Forces and potentials from energy bounds for ¹A₁, ³A₁ and ³B₂ in BHe₂⁷⁺ (equilateral triangle, R = 0.5 bohr)

Two electrons move in the continuum around fixed nuclei: B, He(1) and He(2) form an equilateral triangle of side R, where R = 0.5. In atomic units Ĥ = h₁ + h₂ + 1/r₁₂, with h = −∇²/2 − 5/r_B − 2/r_He(1) − 2/r_He(2). Energies omit the nuclear repulsion, 4/0.5 + 2·10/0.5 = 48. The point group is C2v, with B at (0, 0, 0.19), He(1) at (0, 0.25, −0.24) and He(2) at (0, −0.25, −0.24). In each of the sectors ¹A₁ (totally symmetric), ³A₁ and ³B₂ (transforming like y), the levels are E₀ ≤ E₁ ≤ …, with each multiplet counted once. What does an enclosure of E₀ prove about the exact state?

Bounds are rounded outwards (lower ones and ρ down, upper ones up), and the factor 2λ + 2c − s is rounded up. Relative widths come from the printed numbers.

Certified lower bounds on the levels of h include −20.868 (1a₁), −11.075 (2a₁), −9.354 (1b₂), −7.025 (3a₁), −4.771 (4a₁), −4.740 (2b₂) and −4.213 (3b₂). Their sums bound the levels of Ĥ, as the repulsion is positive. Bazley's projection, 1/r₁₂ ≥ (Q r₁₂ Q)⁻¹ with Q spanned by the pairs of 41 orbitals, restores part of it:

sector | some low configurations without repulsion | Bazley's E₀ ≥ | Bazley's E₁ ≥
¹A₁ | (1a₁)² −41.736, 1a₁ 2a₁ −31.943, 1a₁ 3a₁ −27.893 | −38.957 | −29.846
³A₁ | 1a₁ 2a₁ −31.943, 1a₁ 3a₁ −27.893, 1a₁ 4a₁ −25.639 | −30.388 | −26.748
³B₂ | 1a₁ 1b₂ −30.222, 1a₁ 2b₂ −25.608, 1a₁ 3b₂ −25.081 | −28.741 | −24.641

A normalized ψ of K correlated Gaussians has λ = ⟨Ĥ⟩ and r = (Ĥ − λ)ψ. Even with half its kinetic energy, h is certified to stay above −34. So with T the electrons' kinetic energy and any s > 0, Ĥ + c ≥ (T + s)/2 for c = 68 + s/2. Given ρ ≤ E₁ and μ ≥ ⟨r|(Ĥ + c)⁻¹|r⟩, the weighted Temple inequality bounds λ − E₀ by ε = μ(ρ + c)/(ρ − λ). Where Bazley's bound on E₀ is closer, ε is the distance to that. The part χ of ψ orthogonal to the exact state lies above ρ and has ⟨χ|Ĥ − E₀|χ⟩ ≤ ε, so ‖χ‖² ≤ b = ε/(ρ − λ) and ⟨χ|T|χ⟩ ≤ τ = 2ε + (2λ + 2c − s)b. By hydrogen's inequality ⟨χ|1/r|χ⟩ ≤ ‖χ‖‖∇χ‖, its 1/r₁₂ is at most √(bτ), and its Σ1/r over both electrons twice that. For an operator A ≥ 0, √⟨A⟩ obeys the triangle inequality, so the exact mean lies between the two values (√⟨ψ|A|ψ⟩ ± √⟨χ|A|χ⟩)², once the larger is divided by 1 − b. Each step is rounded outwards, with μ covering the rounding of λ, and each ± has one more unit in its last digit for the rounding of the root before it.

¹A₁ has ρ = −29.846, s = 20 and c = 78. Some smaller bases give:

K | λ | μ | ε | b | τ | √(T in ψ) ± √τ | exact T
32 | −38.7472 | 0.00259 | 0.0141 | 0.00159 | 0.122 | 4.768 ± 0.351 | [19.5, 26.3]
64 | −38.74815 | 0.000253 | 0.00137 | 0.000154 | 0.0118 | 4.768 ± 0.110 | [21.6, 23.8]
128 | −38.748246 | 2.15×10⁻⁵ | 0.000117 | 1.32×10⁻⁵ | 0.00101 | 4.7684 ± 0.0319 | [22.43, 23.05]

At K = 256 (91 s), λ = −38.7482534 and μ = 3.68×10⁻⁶. Rounding up, ε = 0.0000200, b = 0.0000200/8.9022534 = 2.25×10⁻⁶, τ = 2·0.0000200 + 58.51·2.25×10⁻⁶ = 0.000172 and √(bτ) = 1.97×10⁻⁵.

A | mean in ψ | its root ± √(bound in χ) | exact mean | relative width
T | 22.73798 | 4.7684 ± 0.0133 | [22.61, 22.87] | 1.1%
1/r₁₂ | 2.851461 | 1.68863 ± 0.00445 | [2.836, 2.867] | 1.1%
Σ1/r_B | 9.224415 | 3.03717 ± 0.00629 | [9.186, 9.263] | 0.83%
Σ1/r_He(1) | 4.553904 | 2.13399 ± 0.00629 | [4.527, 4.581] | 1.2%

³A₁ has ρ = −26.748, s = 20 and c = 78. Some smaller bases give:

K | λ | μ | ε | b | τ | √(T in ψ) ± √τ | exact T
32 | −30.3564 | 0.00700 | 0.0316 | 0.00876 | 0.723 | 4.690 ± 0.852 | [14, 31]
64 | −30.3592 | 0.000767 | 0.0109 | 0.00302 | 0.250 | 4.690 ± 0.501 | [17.5, 27.1]
128 | −30.35947 | 7.55×10⁻⁵ | 0.00108 | 0.000300 | 0.0248 | 4.690 ± 0.159 | [20.5, 23.6]

At K = 256 (86 s), λ = −30.359504 and μ = 1.23×10⁻⁵. Rounding up, ε = 0.000175, b = 0.000175/3.611504 = 4.85×10⁻⁵, τ = 2·0.000175 + 75.29·4.85×10⁻⁵ = 0.00401 and √(bτ) = 0.000442.

A | mean in ψ | its root ± √(bound in χ) | exact mean | relative width
T | 21.99455 | 4.6898 ± 0.0635 | [21.4, 22.6] | 5.5%
1/r₁₂ | 1.54672 | 1.2437 ± 0.0212 | [1.49, 1.61] | 7.8%
Σ1/r_B | 7.09610 | 2.6639 ± 0.0299 | [6.93, 7.26] | 4.7%
Σ1/r_He(1) | 4.60506 | 2.1459 ± 0.0299 | [4.47, 4.74] | 5.9%

³B₂ has ρ = −24.641, s = 20 and c = 78. Some smaller bases give:

K | λ | μ | ε | b | τ | √(T in ψ) ± √τ | exact T
32 | −28.7106 | 0.00586 | 0.0304 | 0.00748 | 0.649 | 4.382 ± 0.807 | [12, 28]
64 | −28.7127 | 0.000791 | 0.0104 | 0.00256 | 0.222 | 4.382 ± 0.473 | [15.2, 23.7]
128 | −28.71307 | 0.000102 | 0.00134 | 0.000330 | 0.0287 | 4.382 ± 0.171 | [17.7, 20.8]

At K = 256 (83 s), λ = −28.713108 and μ = 1.67×10⁻⁵. Rounding up, ε = 0.000219, b = 0.000219/4.072108 = 5.38×10⁻⁵, τ = 2·0.000219 + 78.58·5.38×10⁻⁵ = 0.00467 and √(bτ) = 0.000502.

A | mean in ψ | its root ± √(bound in χ) | exact mean | relative width
T | 19.20093 | 4.3819 ± 0.0685 | [18.6, 19.9] | 6.8%
1/r₁₂ | 1.46780 | 1.2115 ± 0.0226 | [1.41, 1.53] | 8.2%
Σ1/r_B | 6.51412 | 2.5523 ± 0.0318 | [6.35, 6.68] | 5.1%
Σ1/r_He(1) | 4.20281 | 2.0501 ± 0.0318 | [4.07, 4.34] | 6.4%

The total energy E is E₀ ∈ [λ − ε, λ] plus the centres' own 48. The virial theorem gives the force on a uniform stretch, −R dE/dR = E + ⟨T⟩:

state | E | E + ⟨T⟩ | dE/dR | the frame tends to
¹A₁ | [9.2517, 9.2518] | [31.8617, 32.1218] | [−64.25, −63.72] | expand
³A₁ | [17.6403, 17.6405] | [39.0403, 40.2405] | [−80.5, −78.0] | expand
³B₂ | [19.2866, 19.2869] | [37.8866, 39.1869] | [−78.4, −75.7] | expand

The exact means are ordered (with overlapping ones in braces) as follows.
T: ³B₂ < ³A₁ < ¹A₁
1/r₁₂: {³B₂, ³A₁} < ¹A₁
Σ1/r_B: ³B₂ < ³A₁ < ¹A₁
Σ1/r_He(1): ³B₂ < {³A₁, ¹A₁}